Deep tunnelling of CD₃ in 3-methoxyfuran

The CD₃ group of 3-methoxyfuran (SMILES COc1ccoc1), with the dihedral C(also bonded to H and O)–C–O–C near 170°, turns about its C–O bond. In cm⁻¹, on 2π-periodic functions,

H = −2.77 d²/dφ² + V, V = 999(1 − cos 3φ)/2 − 199(1 − cos 6φ)/2.

V was fitted to MP2/def2-TZVP energies along a relaxed scan, and F = 2.77 comes from the reduced moment of inertia; the rounded numbers define H.

The ground state, of energy E₀, has period 2π/3. The lowest level whose state gains a phase exp(2πi/3) over that angle lies higher by δ. Bound δ without subtracting two energies. All claims are about this model, not about experiment.

Bounds on E₀, δ and the integrals M and R are rounded outwards (lower ones down, upper ones up), but the tabulated q± and ψ± to the nearest. Ratios, percentages and bounds on δ come from the printed numbers.

Put θ = 3φ, let ψ be the ground state, and write M = ∫ψ² dθ and R = ∫ψ⁻² dθ over one period. Write the other state as fψ, with f(θ + 2π) = exp(2πi/3)f(θ). Then δ = min 24.93∫ψ²|f′|²/∫ψ²|f|². Over any period f changes by √3|f|, so by Cauchy–Schwarz 3|f|² ≤ R∫ψ²|f′|², and δ ≥ 74.79/(MR). Since 4·199 < 999, V rises all the way from θ = 0 to π, and ψ falls. Now try f = 1 + (exp(2πi/3) − 1)t, with t(θ) = R⁻¹∫₀^θ ψ⁻². It has |f|² = 1 − 3t(1 − t), and ψ²t ≤ θ/R up to π, so ∫ψ²|f|² ≥ M − 3π²/R and δ ≤ 74.79/(MR − 3π²).

A rough E₀ is enough. With c = cos θ, exp(1.65c) has local energy 232.6281 − 458.3655c + 266.8719c² ≥ 35.8, which is Barta's lower bound. The state cos^8(θ/2) has ⟨c⟩ = 8/9 and energy 24.93·8²/60 + 999/18 − 199·17/(9·10) ≈ 26.59 + 55.50 − 37.59. So 35.8 ≤ E₀ ≤ 44.6.

Start at the barrier top with ψ = 1, ψ′ = 0, and follow ψ″ = qψ, q = (V − E₀)/24.93, into the well. By Sturm's comparison a larger q makes ψ larger. On 6 steps of 30°, use q₊ = (max V − 35.8)/24.93 or q₋ = (min V − 44.6)/24.93, with values of ψ± at each step's end:

θ | V | q₋ | q₊ | ψ₋ | ψ₊
180° to 150° | 999.0 to 882.3 | 33.60 | 38.64 | 10.4 | 13.0
150° to 120° | 882.3 to 600.0 | 22.28 | 33.96 | 137 | 283
120° to 90° | 600.0 to 300.5 | 10.26 | 22.63 | 902 | 3800
90° to 60° | 300.5 to 100.5 | 2.242 | 10.62 | 2890 | 25600
60° to 30° | 100.5 to 17.2 | −1.100 | 2.595 | 4980 | 84900
30° to 0° | 17.2 to 0.0 | −1.789 | −0.7473 | held | 155000

The first entries are cosh(5.797π/6) and cosh(6.216π/6). ψ₋ is held constant from the step on which it would turn down, since the true ψ keeps rising. Integrating exactly, M ≤ 2∫ψ₊² ≤ 1.94×10¹⁰ and R ≤ 2∫ψ₋⁻² ≤ 0.346, which already proves δ ≥ 1.11×10⁻⁸ cm⁻¹. The table refines the steps, and its starred rows use 44.363 ≤ E₀ ≤ 44.365, from 11 plane waves and a Schur complement.

steps | M | R | δ | upper/lower | time
6 | [4.73×10⁷, 1.94×10¹⁰] | [0.321, 0.346] | [1.11×10⁻⁸, 4.93×10⁻⁶] | 440 | 2 ms
20 | [3.96×10⁸, 2.91×10⁹] | [0.3221, 0.3263] | [7.87×10⁻⁸, 5.87×10⁻⁷] | 7.5 | 2 ms
100 | [7.89×10⁸, 1.49×10⁹] | [0.3225, 0.3245] | [1.54×10⁻⁷, 2.94×10⁻⁷] | 1.91 | 8 ms
500 | [9.05×10⁸, 1.30×10⁹] | [0.3227, 0.3243] | [1.77×10⁻⁷, 2.57×10⁻⁷] | 1.45 | 40 ms
2500 | [9.30×10⁸, 1.27×10⁹] | [0.3227, 0.3243] | [1.81×10⁻⁷, 2.50×10⁻⁷] | 1.38 | 200 ms
2500* | [9.37×10⁸, 9.51×10⁸] | [0.324202, 0.324219] | [2.425×10⁻⁷, 2.463×10⁻⁷] | 1.016 | 200 ms
20000* | [9.432×10⁸, 9.450×10⁸] | [0.3242091, 0.3242115] | [2.4410×10⁻⁷, 2.4458×10⁻⁷] | 1.0020 | 1.6 s

At 2500 steps the rough E₀ accounts for 95% of ln(upper/lower). In the end E₀ is known to 0.002 cm⁻¹ and δ to 4.8×10⁻¹⁰, or 0.20% of itself; subtraction would need both levels to 12 digits (uncertified, it gives 2.4434×10⁻⁷). Half a tunnelling period of the CD₃ group in 3-methoxyfuran is about 6.8×10⁻⁵ s. Mathieu's deep-well formula 149.58·√(2/π)·s^(3/4)·exp(−4√s), with s = 999/24.93 ≈ 40.0722 and the term −199(1 − cos 6φ)/2 ignored, gives 1.91×10⁻⁸, or 0.0782 times the lower bound.

Gaps and ratios use the printed bounds unless stated. Intermediate decimals and uncertified values are each rounded from full precision. The final bounds are the row with 20000 steps, and the worked staircase is the first row.